Casimir bounds for a Heisenberg magnet on a graph of nine sites and 15 bonds

Site i has spin sᵢ and spin vector Sᵢ (ħ = 1). Enclose the lowest eigenvalue E₀ of
  (a) H = −S₁·S₂ − S₁·S₃ − S₁·S₄ + 2S₂·S₅ − S₂·S₆ + S₂·S₇ + S₃·S₅ + 2S₃·S₇ − S₃·S₈ + S₄·S₅ + S₄·S₇ + S₄·S₉ − S₆·S₈ + S₆·S₉ + S₈·S₉, with all spins 3/2
  (b) H = S₁·S₂ + S₁·S₃ + S₁·S₄ + S₂·S₅ + 3S₂·S₆ + S₂·S₇ + S₃·S₅ + S₃·S₇ + 3S₃·S₈ + S₄·S₅ + S₄·S₇ + 3S₄·S₉ + S₆·S₈ + S₆·S₉ + S₈·S₉, with spin 3/2 on sites 1, 2, 3, 4, 5 and 7; 1/2 on sites 6, 8 and 9
  (c) H = S₁·S₂ + 3S₁·S₃ + S₁·S₄ + 3S₂·S₅ + S₂·S₆ + S₂·S₇ + S₃·S₅ + 3S₃·S₇ + S₃·S₈ + 3S₄·S₅ + S₄·S₇ + S₄·S₉ + 2S₆·S₈ + 2S₆·S₉ + 2S₈·S₉, with all spins 1

Bounds are rounded outwards (lower ones down, upper ones up). Percentages come from the rounded numbers as printed.

(a) Giving each term its own lowest eigenvalue, E₀ ≥ −219/4. Larger blocks can do better, and the addition of angular momenta solves some of them.

If the spins of two groups of sites add up to p ≥ q, the scalar product of their spin vectors is at least −q(p + 1). Allowing stars (a site with some of its neighbours), write H as the sum of the left sides in
  −S₁·S₂ ≥ −9/4
  −S₁·S₃ ≥ −9/4
  −S₁·S₄ ≥ −9/4
  −S₂·S₆ ≥ −9/4
  −S₃·S₈ ≥ −9/4
  −S₆·S₈ ≥ −9/4
  S₂·S₅ ≥ −(3/2)·(5/2) = −15/4
  S₃·S₇ ≥ −15/4
  S₅·(S₂ + S₃ + S₄) ≥ −(3/2)·(11/2) = −33/4
  S₇·(S₂ + S₃ + S₄) ≥ −33/4
  S₉·(S₄ + S₆ + S₈) ≥ −33/4
The shared terms add up: 1 + 1 = 2 for S₂·S₅, S₃·S₇. So E₀ ≥ −183/4 = −45.75. Allowing fully connected groups gains nothing. Allowing bipartite blocks (two groups with every bond between them) gains nothing.

For an upper bound, take the state with
  S₁ + S₂ + S₃ + S₄ (spin 6) and S₅ + S₇ (spin 3) coupled to spin 3 down, with scalar product −21 and ⟨S₁ᶻ⟩ = ⟨S₂ᶻ⟩ = ⟨S₃ᶻ⟩ = ⟨S₄ᶻ⟩ = −21/16, ⟨S₅ᶻ⟩ = ⟨S₇ᶻ⟩ = 9/8
  S₆ + S₈ (spin 3) and S₉ coupled to spin 3/2 down, with scalar product −6 and ⟨S₆ᶻ⟩ = ⟨S₈ᶻ⟩ = −6/5, ⟨S₉ᶻ⟩ = 9/10
In a group of sites at its largest spin p, Sᵢ acts as sᵢ/p times the group's spin, and an inner bond gives sᵢsⱼ. The moments follow from a rule: if spins p and q are coupled to total spin S with Sᶻ = S, the first has the mean z component [S(S+1) + p(p+1) − q(q+1)]/(2S + 2). A bond between separate factors of the state gives ⟨Sᵢᶻ⟩⟨Sⱼᶻ⟩. This gives ⟨H⟩ = −9/4 − 9/4 − 9/4 + 2·(−21/8) − (−21/16)·(−6/5) − 21/8 − 21/8 + 2·(−21/8) − (−21/16)·(−6/5) − 21/8 − 21/8 + (−21/16)·(9/10) − 9/4 − 3 − 3 = −6453/160 ≤ −40.3312.

Hence −45.75 ≤ E₀ ≤ −40.3312, a gap of 13% of the trial energy's depth below the spectrum's mean (at 0).

(b) Term by term, E₀ ≥ −189/4.

Allowing stars, write H as the sum of the left sides in
  (3/2)S₂·S₆ ≥ −(3/2)·(1/2)·(5/2) = −15/8
  (3/2)S₃·S₈ ≥ −15/8
  (3/2)S₄·S₉ ≥ −15/8
  S₂·(S₁ + S₅ + S₆ + S₇) ≥ −(3/2)·6 = −9
  S₃·(S₁ + S₅ + S₇ + S₈) ≥ −9
  S₄·(S₁ + S₅ + S₇ + S₉) ≥ −9
  (1/2)S₆·(S₂ + S₈ + S₉) ≥ −(1/2)·(1/2)·(7/2) = −7/8
  (1/2)S₈·(S₃ + S₆ + S₉) ≥ −7/8
  (1/2)S₉·(S₄ + S₆ + S₈) ≥ −7/8
Here 3/2 + 1 + 1/2 = 3 for S₂·S₆, S₃·S₈, S₄·S₉; 1/2 + 1/2 = 1 for S₆·S₈, S₆·S₉, S₈·S₉. So E₀ ≥ −141/4 = −35.25. Allowing fully connected groups gains nothing. Allowing bipartite blocks gains nothing.

For an upper bound, take the state with
  S₁ + S₅ + S₆ + S₇ + S₉ (spin 11/2) and S₂ + S₃ + S₄ (spin 9/2) coupled to spin 1 down, with scalar product −117/4 and ⟨S₁ᶻ⟩ = ⟨S₅ᶻ⟩ = ⟨S₇ᶻ⟩ = −39/44, ⟨S₂ᶻ⟩ = ⟨S₃ᶻ⟩ = ⟨S₄ᶻ⟩ = 3/4, ⟨S₆ᶻ⟩ = ⟨S₉ᶻ⟩ = −13/44
  S₈ᶻ = −1/2
This gives ⟨H⟩ = −117/44 − 117/44 − 117/44 − 117/44 + 3·(−39/44) − 117/44 − 117/44 − 117/44 + 3·(3/4)·(−1/2) − 117/44 − 117/44 + 3·(−39/44) + (−13/44)·(−1/2) + 1/4 + (−1/2)·(−13/44) = −2625/88 ≤ −29.8295.

Hence −35.25 ≤ E₀ ≤ −29.8295, a gap of 18% of the trial energy's depth below the spectrum's mean (at 0). Numerically (uncertified) E₀ ≈ −32.6358, so the upper bound has 52% of the slack.

(c) Term by term, E₀ ≥ −52.

Allowing stars, write H as the sum of the left sides in
  S₂·(S₁ + S₅ + S₆ + S₇) ≥ −1·5 = −5
  2S₃·(S₁ + S₇) ≥ −2·1·3 = −6
  S₃·(S₁ + S₅ + S₇ + S₈) ≥ −5
  S₄·(S₁ + S₅ + S₇ + S₉) ≥ −5
  2S₅·(S₂ + S₄) ≥ −6
  S₆·(S₈ + S₉) ≥ −1·3 = −3
  S₈·(S₆ + S₉) ≥ −3
  S₉·(S₆ + S₈) ≥ −3
Here 1 + 2 = 3 for S₂·S₅, S₄·S₅; 2 + 1 = 3 for S₁·S₃, S₃·S₇; 1 + 1 = 2 for S₆·S₈, S₆·S₉, S₈·S₉. So E₀ ≥ −36.

Over all pairs of a group with total spin S, Σ Sᵢ·Sⱼ = [S(S+1) − Σ sᵢ(sᵢ+1)]/2. Allowing fully connected groups, write H as the sum of the left sides in
  S₂·(S₁ + S₅ + S₆ + S₇) ≥ −5
  2S₃·(S₁ + S₇) ≥ −6
  S₃·(S₁ + S₅ + S₇ + S₈) ≥ −5
  S₄·(S₁ + S₅ + S₇ + S₉) ≥ −5
  2S₅·(S₂ + S₄) ≥ −6
  2[S₆·S₈ + S₆·S₉ + S₈·S₉] ≥ 2(0 − 3·2)/2 = −6
Here 1 + 2 = 3 for S₂·S₅, S₄·S₅; 2 + 1 = 3 for S₁·S₃, S₃·S₇. So E₀ ≥ −33. Allowing bipartite blocks gains nothing.

For an upper bound, take the state with
  S₂ + S₃ + S₄ (spin 3) and S₁ + S₅ + S₇ (spin 3) coupled to spin 0, with scalar product −12
  the singlet S₆·S₉ = −2
  S₈ᶻ = 1
This gives ⟨H⟩ = −4/3 + 3·(−4/3) − 4/3 + 3·(−4/3) − 4/3 − 4/3 + 3·(−4/3) + 3·(−4/3) − 4/3 + 2·(−2) = −80/3 ≤ −26.6666.

Hence −33 ≤ E₀ ≤ −26.6666, a gap of 24% of the trial energy's depth below the spectrum's mean (at 0). Numerically E₀ ≈ −29.6336, so the lower bound has 53% of the slack.